Lower bounds from smaller clusters, for a negative biexciton with hole masses 1.5 and 1 and electron masses 2, 1 and 1

Five point charges move in continuous three-dimensional space, with H = Σ pᵢ²/2mᵢ + Σᵢ<ⱼ qᵢqⱼ/rᵢⱼ and ħ = 1. Particles 1 to 5 have charges −1, +1, +1, −1, −1 and masses 2, 1.5, 1, 1, 1. E is the bottom of the spectrum, at zero total momentum, with identical particles symmetric in space. Labels such as 12 name groups of particles. Bound E by splitting H.

Bounds are rounded outwards (lower ones down, upper ones up), with each ν in the sums over pairs rounded down. Gaps, and percentages of them, come from the printed numbers.

If H is split into pieces, E is at least the sum of their ground energies. An attraction −g/r with kinetic energy νk²/2, where the momentum k is conjugate to the separation, has the ground energy −g²/(2ν). An isolated pair has ν = 1/mᵢ + 1/mⱼ:
attracting pairs | g | ν | energy alone
12 | 1 | 7/6 | −3/7
13 | 1 | 1.5 | −1/3
24, 25 | 1 | 5/3 | −0.3
34, 35 | 1 | 2 | −0.25

Drop the repulsions (14, 15, 23, 45) and divide each particle's kinetic energy equally among its attractions. Rounded down, the pairs get ν₁₂ = 0.4722; ν₁₃ = 7/12; ν₂₄ = ν₂₅ = 13/18; ν₃₄ = ν₃₅ = 5/6, so E ≥ −½[1/0.4722 + 1/(7/12) + 2 × 1/(13/18) + 2 × 1/(5/6)] ≥ −4.5007. Better, particle 1 gives 0.61 to 12 and 0.39 to 13; 2 gives 0.58 to 12, 0.21 to 24 and 0.21 to 25; 3 gives 0.5 to 13, 0.25 to 34 and 0.25 to 35; 4 gives 0.56 to 24 and 0.44 to 34; 5 gives 0.56 to 25 and 0.44 to 35. Then ν₁₂ = 0.6916; ν₁₃ = 0.695; ν₂₄ = ν₂₅ = 0.7; ν₃₄ = ν₃₅ = 0.69, and E ≥ −½[1/0.6916 + 1/0.695 + 2 × 1/0.7 + 2 × 1/0.69] ≥ −4.3203.

At zero total momentum p₁ can be eliminated, and any combination Σcₙpₙ with cⱼ − cᵢ = 1 (and c₁ = 0) is conjugate to the separation of i and j. A semidefinite program picks
k₁₂ = p₂ + 0.403p₃ + 0.574p₄ + 0.574p₅, ν₁₂ = 0.873
k₁₃ = 0.319p₂ + p₃ + 0.473p₄ + 0.473p₅, ν₁₃ = 0.981
k₂₄ = −0.281p₂ + 0.129p₃ + 0.719p₄ + 0.004p₅, ν₂₄ = 1.075
k₂₅ = −0.281p₂ + 0.129p₃ + 0.004p₄ + 0.719p₅, ν₂₅ = 1.075
k₃₄ = 0.099p₂ − 0.384p₃ + 0.616p₄ − 0.01p₅, ν₃₄ = 1.149
k₃₅ = 0.099p₂ − 0.384p₃ − 0.01p₄ + 0.616p₅, ν₃₅ = 1.149
To three decimals, Σνk² is 1.165p₂² + 1.497p₃² + 1.499p₄² + 1.499p₅² + 0.999p₂·p₃ + 0.999p₂·p₄ + 0.999p₂·p₅ + 0.998p₃·p₄ + 0.998p₃·p₅ + 0.998p₄·p₅, and twice the kinetic energy is 1.167p₂² + 1.5p₃² + 1.5p₄² + 1.5p₅² + p₂·p₃ + p₂·p₄ + p₂·p₅ + p₃·p₄ + p₃·p₅ + p₄·p₅. Unrounded, the latter minus the former is positive semidefinite. So E ≥ −½[1/0.873 + 1/0.981 + 2 × 1/1.075 + 2 × 1/1.149] ≥ −2.8830.

A triple can also keep part of a repulsion. Each takes a positive part of the kinetic form, which fixes its three ν (rounded here, with their shares of the isolated values; the rest of each is spent in triples that lack that pair). Its energy is at least inf (hφ)/φ for its Hamiltonian h and any φ > 0 (Barta). Here log φ is a polynomial of 255 terms in compactified distances, and Bernstein expansions verify the infimum. With optimized shares:
123: potential −0.26/r₁₂ − 0.29/r₁₃ + 0.33/r₂₃, with ν₁₂ = 0.3072 (26%), ν₁₃ = 0.3822 (25%), ν₂₃ = 0.0131 (0.79%). Its pair 13 alone would have −0.1100, and the triple is above −0.11079.
124 (and likewise 125): potential −0.37/r₁₂ − 0.47/r₂₄ + 0.52/r₁₄, with ν₁₂ = 0.4002 (34%), ν₂₄ = 0.6457 (39%), ν₁₄ = 0.0304 (2.0%). Its pair 12 alone would have −0.1710, and the triple is above −0.17298.
245: potential −0.26/r₂₄ − 0.26/r₂₅ + 0.46/r₄₅, with ν₂₄ = 0.3633 (22%), ν₂₅ = 0.3633 (22%), ν₄₅ < 0.0001. Its pair 24 alone would have −0.09304, and the triple is above −0.09323.
134 (and likewise 135): potential −0.355/r₁₃ − 0.42/r₃₄ + 0.48/r₁₄, with ν₁₃ = 0.4780 (32%), ν₃₄ = 0.6691 (33%), ν₁₄ = 0.0160 (1.1%). Its pair 13 alone would have −0.1318, and the triple is above −0.13318.
345: potential −0.3/r₃₄ − 0.3/r₃₅ + 0.54/r₄₅, with ν₃₄ = 0.4713 (24%), ν₃₅ = 0.4713 (24%), ν₄₅ < 0.0001. Its pair 34 alone would have −0.09548, and the triple is above −0.09563.
234 (and likewise 235): potential −0.27/r₂₄ − 0.28/r₃₄ + 0.335/r₂₃, with ν₂₄ = 0.4543 (27%), ν₃₄ = 0.4885 (24%), ν₂₃ = 0.0023 (0.14%). Its pair 24 alone would have −0.08023, and the triple is above −0.08081.
So E ≥ −0.11079 − 2 × 0.17298 − 0.09323 − 2 × 0.13318 − 0.09563 − 2 × 0.08081 ≥ −1.0736.

From above, 300 correlated Gaussians give E ≤ −0.7085, in ball arithmetic. Relative to that energy:
pieces | E ≥ | gap | seconds
pairs, equal shares | −4.5007 | 535% | –
pairs, tuned shares | −4.3203 | 510% | –
pairs, mixed momenta | −2.8830 | 307% | 0.03
triples | −1.0736 | 52% | 130
Thus −1.0736 ≤ E ≤ −0.7085, from the row for triples. Triples close 83% of the gap that pairs leave.

The rest is uncertified. The triples' own trial energies add up to −1.0649, so up to about 2.4% of their gap comes from bounding them, and the rest from the splitting. With the repulsions dropped, the best triples would give about −2.79. In the Gaussian state the repulsion is 0.470 (14, 15), 0.280 (23) and 0.187 (45), or 43% of the pairs' gap of 2.1745. Each triple's mean in that state exceeds its bound. The last column is the loss, relative to |E|, of the best splitting without that triple and its copies.
triple | mean | excess, over all copies | loss without it
123 | −0.09739 | 0.01340 | 11%
124 (×2) | −0.14323 | 0.05950 | 32%
245 | −0.02879 | 0.06444 | 8.5%
134 (×2) | −0.08885 | 0.08866 | 26%
345 | −0.03846 | 0.05717 | 8.9%
234 (×2) | −0.03988 | 0.08186 | 16%

The relaxations' optimal ⟨1/r⟩, beside the Gaussian state's:
pairs | coupling | pairs' optimum | triples' optimum | Gaussians
12 | −1 | 1.15 | 0.50 | 0.695
13 | −1 | 1.02 | 0.40 | 0.382
14, 15 | +1 | dropped | 0.023 | 0.235
23 | +1 | dropped | 0.077 | 0.280
24, 25 | −1 | 0.930 | 0.36 | 0.299
34, 35 | −1 | 0.870 | 0.32 | 0.339
45 | +1 | dropped | under 0.003 | 0.187